An exciton in a polarizable monolayer in a magnetic field

The Rytova–Keldysh attraction with screening length r₀ = 25 is v = ∫₀^∞ e^(−t) dt/√(r² + 625t²). In excitonic units the relative motion in the continuum plane has H = −½∇² + V, with V = −v + 0.0002r² for equal masses and zero pseudomomentum in a field B = 0.04. Enclose E, the lowest level with angular momentum m = 0.

Bounds are rounded outwards (lower ones down, upper ones up), and coefficients so as to lower each tangent and raise the parabola. Gaps and percentages come from the printed numbers.

Near 0, v ≈ 0.04 ln(28.07/r) + 0.0016r, and far out v ≈ 1/r − 625/r³. Since V ≥ −1/r, the Coulomb level with no nodes, n = 1/2, gives E ≥ −1²/(2·0.5²) = −2. V is convex in 1/r, so it lies above its tangent at r = 2.6, −0.0585 − 0.1019/r. Hence E ≥ −0.0585 − 0.1019²/(2·0.5²) ≥ −0.0793. V is concave in r², so it lies below the parabola −0.095 + 0.0009736r² that touches at r = 4.7. Its frequency is ω = √0.0019472, so E ≤ −0.095 + ω ≤ −0.0508.

The positive function ψ = (r + 6.2)^(2.542) exp(−0.456r) has
  Hψ/ψ = V − 0.103968 + 0.023/r + 1.364152/(r + 6.2) − 1.959882/(r + 6.2)².
Interval arithmetic shows that this exceeds −0.0644 everywhere, so by Barta's theorem E does too.
Some values, each from the unrounded v:
r | r·v | V | tangent | parabola | Hψ/ψ
0.1 | 0.0226 | −0.226 | −1.08 | −0.0950 | 0.0675
0.4 | 0.0683 | −0.171 | −0.313 | −0.0948 | −0.0554
1 | 0.135 | −0.135 | −0.160 | −0.0940 | −0.0640
2 | 0.217 | −0.108 | −0.109 | −0.0911 | −0.0631
3 | 0.281 | −0.0920 | −0.0925 | −0.0862 | −0.0632
4 | 0.334 | −0.0804 | −0.0840 | −0.0794 | −0.0637
6 | 0.419 | −0.0626 | −0.0755 | −0.0600 | −0.0641
10 | 0.538 | −0.0338 | −0.0687 | 0.00236 | −0.0587
20 | 0.705 | 0.0448 | −0.0636 | 0.294 | −0.00884

Temple's E ≥ ⟨H⟩ − variance/(ρ − ⟨H⟩) needs a floor ρ under all but one level of m = 0. The tangent at r = 6.7, with n = 3/2, gives −0.007 − 0.3366²/(2·1.5²) ≥ −0.03218. That is used as ρ. The trial φ = (1 + 0.35r)exp(−0.35r) has Hφ = (0.1225 − 0.0214375r)exp(−0.35r) + Vφ, so ⟨H⟩ ≈ 0.02042 − 0.08823 + 0.00544 = −0.06237, the first term being kinetic, with variance 2.90e-5. Subtracting 2.90e-5/0.0302 gives E ≥ −0.06334.

Lehmann's and Ritz's bounds from (1 + αr)exp(−αr), with a geometric sequence of α chosen afresh in each row. The moments (uncertified) are Ritz's, and the variance is that of the mixture with the highest Temple bound. Gaps are relative to the last ⟨v⟩.
functions | first α | ratio | ⟨r⟩ | ⟨v⟩ | variance | lower | upper | gap/⟨v⟩ | seconds, given the α
1 | 0.35 | – | 4.44 | 0.0882 | 2.9e-5 | −0.06334 | −0.06237 | 0.011 | 0.05
2 | 0.28 | 1.2 | 4.19 | 0.0901 | 1.6e-5 | −0.06311 | −0.06258 | 0.0059 | 0.02
3 | 0.46 | 1.2 | 4.22 | 0.0895 | 3.4e-6 | −0.06275 | −0.06263 | 0.0013 | 0.03
5 | 0.5 | 1.3 | 4.21 | 0.0896 | 1.3e-6 | −0.062685 | −0.062647 | 4.2e-4 | 0.04
8 | 0.5 | 1.2 | 4.21 | 0.0896 | 2.7e-7 | −0.0626582 | −0.0626492 | 1.0e-4 | 0.06
12 | 0.5 | 1.2 | 4.21 | 0.0896 | 5.1e-8 | −0.0626513 | −0.0626495 | 2.0e-5 | 0.09
17 | 0.2 | 1.3 | 4.21 | 0.0896 | 5.9e-9 | −0.06264982 | −0.06264962 | 2.2e-6 | 0.1

So −0.06264982 ≤ E ≤ −0.06264962. Half of the variance comes from r < 12 with one function, and from r < 0.0064 with 17. Relative to ⟨v⟩, the earlier lower bounds fall short of the best upper one by 2160% (Coulomb), 19% (tangent) and 2.0% (Barta).

Some low levels:
m, level | tangent | parabola | lower | upper
0, 1 | −0.0793 | −0.0508 | −0.062650 | −0.062649
1, 1 | −0.03218 | −0.0166 | −0.021684 | −0.021682
0, 2 | −0.03218 | 0.01039 | −0.000672 | −0.000669
2, 1 | −0.00274 | 0.01039 | 0.007274 | 0.007276
1, 2 | −0.00274 | 0.03486 | 0.027041 | 0.027046
0, 3 | −0.00274 | 0.05812 | 0.047089 | 0.047131
So 2p lies at least 0.021 below 2s.